The three lowest ¹S levels of Li⁺, with all forces screened at κ = 0.1

Two electrons move in continuous space around a fixed nucleus of charge 3. In atomic units,
H = p₁²/2 + p₂²/2 − 3exp(−0.1r₁)/r₁ − 3exp(−0.1r₂)/r₂ + exp(−0.1r₁₂)/r₁₂.
The ¹S sector has L = 0, even parity and symmetry in the positions of 1 and 2. Its continuum starts at E∞, the screened 1s energy of Li²⁺. Enclose its lowest levels E₁ ≤ E₂ ≤ E₃, relative to the binding energies Bₖ = E∞ − Eₖ, taking the bound on E₄ from a homotopy.

Bounds and the final ranges are rounded outwards (lower ends down, upper ends up), but Ritz values along the path to the nearest. Gaps, shortfalls and margins come from the printed numbers, unless stated otherwise.

The start. Dropping exp(−0.1r₁₂)/r₁₂ leaves H(0), two electrons in −3exp(−0.1r)/r. Counting nodes in interval arithmetic gives −4.20734053 ≤ E∞ ≤ −4.20734052. Every other orbital lies above −0.86, and twice that exceeds E∞, so below E∞ one electron stays in 1s. Screening raises a level by between 0 and 0.3:
orbital | Coulomb | screened ≥ | Coulomb + 0.3
1s | −4.500000 | −4.207341 | −4.200000
2s | −1.125000 | −0.852949 | −0.825000
3s | −0.500000 | −0.258500 | −0.200000
4s | −0.281250 | −0.076571 | 0.018750
5s | −0.180000 | −0.015181 | 0.120000
There is no 6s level below −0.003.
Adding E∞, the lowest ¹S levels of H(0) are at least −8.41469 (1s²), −5.06029 (1s2s), −4.46585 (1s3s), −4.28392 (1s4s), −4.22253 (1s5s) and −4.21035 (all the rest).

The homotopy. H(t) = H(0) + t exp(−0.1r₁₂)/r₁₂ increases with t, so a lower bound on a level holds for all later t. Each step picks a t at which level j is still under the known bound ρ on level j + 1, and bounds level j by Temple's inequality, Eⱼ ≥ ⟨H⟩ − σ²/(ρ − ⟨H⟩), for a function of 93 terms with variance σ². It starts from H(0)'s level 6, and rounds each bound down:
t | known | ⟨H(t)⟩ | σ² | new
0.44 | E₆ ≥ −4.21035 | −4.212372 | 3.76e-6 | E₅ ≥ −4.21424
1 | E₅ ≥ −4.21424 | −4.221948 | 2.07e-5 | E₄ ≥ −4.22464
So the index falls from 6 to 4, and that level's Ritz value at t = 1 is −4.22203.

The lowest Ritz values along the path, in the homotopy's space of 93 terms:
t | E₁ | E₂ | E₃ | E₄ | E₅
0 | −8.41468 | −5.06029 | −4.46583 | −4.28390 | −4.22252
0.25 | −7.98028 | −4.91796 | −4.41382 | −4.26355 | −4.21605
0.5 | −7.56528 | −4.78957 | −4.36785 | −4.24649 | −4.21145
0.75 | −7.16943 | −4.67481 | −4.32791 | −4.23268 | −4.20863
1 | −6.79250 | −4.57333 | −4.29396 | −4.22203 | −4.20738

Temple and Lehmann. Take the bound on E₄ as ρ = −4.22464. No level lies between E₃ and ρ, so (H − E₃)(H + 4.22464) ≥ 0. Any ψ with ⟨H⟩ < −4.22464 and variance σ² then gives E₃ ≥ ⟨H⟩ − σ²/(−4.22464 − ⟨H⟩). Temple's bound uses the third Rayleigh–Ritz function, and Lehmann's the function that maximizes the right-hand side, among
ψ = P(Ω) exp(−3r₁ − 0.51r₂) + P(Ω − 2) exp(−4.5r₁ − 4.5r₂) + (1 ↔ 2),
where each P(n) is any polynomial of degree n in r₁, r₂, r₁₂ (absent for n < 0). The table gives the Ritz upper bound, that function's variance, the two lower bounds, and the gap from Lehmann to Ritz.
Ω | terms | Ritz | σ² | Temple | Lehmann | gap/B₃ | seconds
1 | 4 | −0.098 | 13.0 | – | – | – | 0.04
2 | 11 | −4.2818 | 0.0374 | −4.94 | −4.370 | 1.0 | 0.1
3 | 23 | −4.2914 | 0.0266 | −4.69 | −4.322 | 0.35 | 0.2
4 | 42 | −4.2937 | 0.00477 | −4.363 | −4.3010 | 0.084 | 0.5
5 | 69 | −4.2939 | 6.24e-4 | −4.3030 | −4.2956 | 0.020 | 1
6 | 106 | −4.29396 | 7.36e-5 | −4.2951 | −4.29422 | 0.0030 | 2
7 | 154 | −4.293963 | 1.15e-5 | −4.29413 | −4.294005 | 4.8e-4 | 5
Up to Ω = 1 the Ritz value exceeds −4.22464, so no lower bound is given. At Ω = 3, by the unrounded values, Lehmann gives up about 0.021 in ⟨H⟩ to cut σ² from 0.0266 to 0.00232. Interval arithmetic certifies −4.294005 ≤ E₃ ≤ −4.293963, and the upper bound gives the scale B₃ ≈ 0.08662.

A certificate of 10 terms:
ψ = (1 − 1.7r₂ − 0.019r₁₂ + 0.63r₂² − 0.11r₂³ + 0.011r₂⁴) exp(−3r₁ − 0.51r₂) + (0.46 + 0.62r₁₂ + 3.7r₂r₁₂ − 0.61r₁₂²) exp(−4.5r₁ − 4.5r₂) + (1 ↔ 2)
has ⟨H⟩ ≈ −4.2543 and σ² ≈ 0.00157. Subtracting 0.00157/0.02966 gives E₃ ≥ −4.308, which is 0.16 B₃ short of the upper bound. Refitting without each term in turn, with unrounded coefficients, multiplies the shortfall by 1.4, 1.4, 1.1, 1.3, 1.5, 2.1, 1.3, 1.2, 1.2, 1.1.

What mattered for E₃. With the space at Ω = 6 restricted in one way at a time, the unrounded bounds lie this far from the unrounded Ritz value at Ω = 7, in units of B₃:
restriction | terms | Ritz above | Lehmann below
full space | 106 | 1.8e-5 | 0.0029
without exp(−4.5r₁ − 4.5r₂) | 84 | 0.0021 | 0.11
no r₁₂ in P | 37 | 0.0083 | 0.12
even powers of r₁₂ in P | 64 | 0.0014 | 0.12
P linear in r₁₂ | 64 | 1.7e-4 | 0.068
P quadratic in r₁₂ | 83 | 2.2e-5 | 0.0092

Level 2. The lower bound on E₃, rounded down, now serves as ρ = −4.295, with
ψ = P(Ω) exp(−3r₁ − 1.7r₂) + P(Ω − 2) exp(−4.5r₁ − 4.5r₂) + (1 ↔ 2).
Ω | terms | Ritz | σ² | Temple | Lehmann | gap/B₂ | seconds
1 | 4 | −4.27 | 1.70 | – | – | – | 0.04
2 | 11 | −4.54 | 0.296 | −5.8 | −4.75 | 0.57 | 0.1
3 | 23 | −4.569 | 0.0557 | −4.78 | −4.589 | 0.055 | 0.3
4 | 42 | −4.5730 | 0.00626 | −4.596 | −4.5750 | 0.0055 | 0.5
5 | 69 | −4.573309 | 7.79e-4 | −4.5762 | −4.57357 | 7.1e-4 | 1
6 | 106 | −4.573332 | 6.84e-5 | −4.57358 | −4.573376 | 1.2e-4 | 3
7 | 154 | −4.573334 | 1.01e-5 | −4.573371 | −4.573347 | 3.6e-5 | 6
Up to Ω = 1 the Ritz value exceeds −4.295, so no lower bound is given. At Ω = 2, by the unrounded values, Lehmann gives up about 0.013 in ⟨H⟩ to cut σ² from 0.296 to 0.0500. So −4.573347 ≤ E₂ ≤ −4.573334, and the upper bound gives the scale B₂ ≈ 0.3660.

A certificate of 9 terms:
ψ = (r₂ + 0.29r₁₂ − 1.9r₂² − 0.32r₂r₁₂ + 0.8r₂³ − 0.29r₂⁴) exp(−3r₁ − 1.7r₂) + (0.81 + 1.7r₂ + 1.3r₂²) exp(−4.5r₁ − 4.5r₂) + (1 ↔ 2)
has ⟨H⟩ ≈ −4.5701 and σ² ≈ 0.0167. Subtracting 0.0167/0.2751 gives E₂ ≥ −4.631, which is 0.16 B₂ short of the upper bound. Refitted without each term in turn, the shortfall grows by factors of 4.9, 4.4, 3.3, 3.0, 1.7, 2.6, 7.8, 2.1, 1.4.

Uncertified moments of three trial functions for E₂, where a cusp is the mean logarithmic slope of ψ at contact:
function | Ritz, Ω = 2 | Lehmann, Ω = 2 | Ritz, Ω = 7
⟨r₁⟩ = ⟨r₂⟩ | 1.451 | 1.379 | 1.673
⟨r₁₂⟩ | 2.467 | 2.330 | 2.899
⟨1/r₁₂⟩ | 0.5383 | 0.5903 | 0.4669
cusp in r₁ (Kato's value: −3) | −3.128 | −3.015 | −3.000
cusp in r₁₂ (Kato's value: 0.5) | 0.261 | 0.375 | 0.495

Level 1. The lower bound on E₂, rounded down, now serves as ρ = −4.58, with
ψ = P(Ω) exp(−3r₁ − 3r₂) + P(Ω − 2) exp(−6.6r₁ − 6.6r₂) + (1 ↔ 2).
Ω | terms | Ritz | σ² | Temple | Lehmann | gap/B₁ | seconds
0 | 1 | −6.6 | 2.49 | −7.9 | −7.9 | 0.50 | 0.03
1 | 3 | −6.779 | 0.371 | −6.95 | −6.858 | 0.031 | 0.04
2 | 8 | −6.7921 | 0.0384 | −6.810 | −6.8009 | 0.0034 | 0.1
3 | 16 | −6.7924 | 0.00753 | −6.7959 | −6.7945 | 8.1e-4 | 0.2
5 | 47 | −6.792505 | 2.42e-4 | −6.79262 | −6.792570 | 2.5e-5 | 0.7
7 | 104 | −6.7925066 | 8.63e-6 | −6.7925106 | −6.7925088 | 8.5e-7 | 4
So −6.7925088 ≤ E₁ ≤ −6.7925066, and the upper bound gives the scale B₁ ≈ 2.585.

A certificate of 8 terms:
ψ = (1 + 0.39r₁₂ + 0.66r₂² − 0.3r₁r₂ + 0.53r₂r₁₂ − 0.29r₁₂² − 0.3r₂²r₁₂ + 0.08r₁₂³) exp(−3r₁ − 3r₂) + (1 ↔ 2)
has ⟨H⟩ ≈ −6.79029 and σ² ≈ 0.01548. Subtracting 0.01548/2.21029 gives E₁ ≥ −6.7973, which is 0.0019 B₁ short of the upper bound. Refitted without each term in turn, the shortfall grows by factors of 320, 22, 9.1, 4.0, 3.3, 5.4, 1.6, 1.9.

Where the slack in E₁ is. By quadrature, each range of the larger distance holds these shares of the Ritz function's probability and variance:
max(r₁, r₂) | probability at Ω = 5 | σ² at Ω = 2 | σ² at Ω = 5
below 0.2 | 0.8% | 27.6% | 12.4%
0.2 to 0.4 | 11.2% | 29.1% | 18.1%
0.4 to 0.9 | 58.6% | 21.8% | 57.9%
0.9 to 2 | 28.8% | 20.7% | 10.3%
above 2 | 0.6% | 0.8% | 1.3%

What the starting level buys:
start at t = 0 | steps in t | E₄ ≥ | margin over E₃'s upper bound, in B₃
E₄ ≥ −4.28392 | none | −4.28392 | 0.12
E₅ ≥ −4.22253 | 0.865 | −4.2321 | 0.71
E₆ ≥ −4.21035 | 0.44, 1 | −4.22464 | 0.80

What follows. One unit of energy is about 27.211 eV, and the approximate values come from the lower ends. The last 2 columns show how far each lower bound falls short of the best upper one, divided by that level's scale.
k | Bₖ | ≈ Bₖ in eV | H(0) | Lehmann
1 | 2.5851660 to 2.5851683 | 70.3 | 0.63 | 8.5e-7
2 | 0.365993 to 0.366007 | 9.96 | 1.3 | 3.6e-5
3 | 0.086622 to 0.086665 | 2.36 | 2.0 | 4.8e-4
The fourth ¹S level is bound by at most 0.018.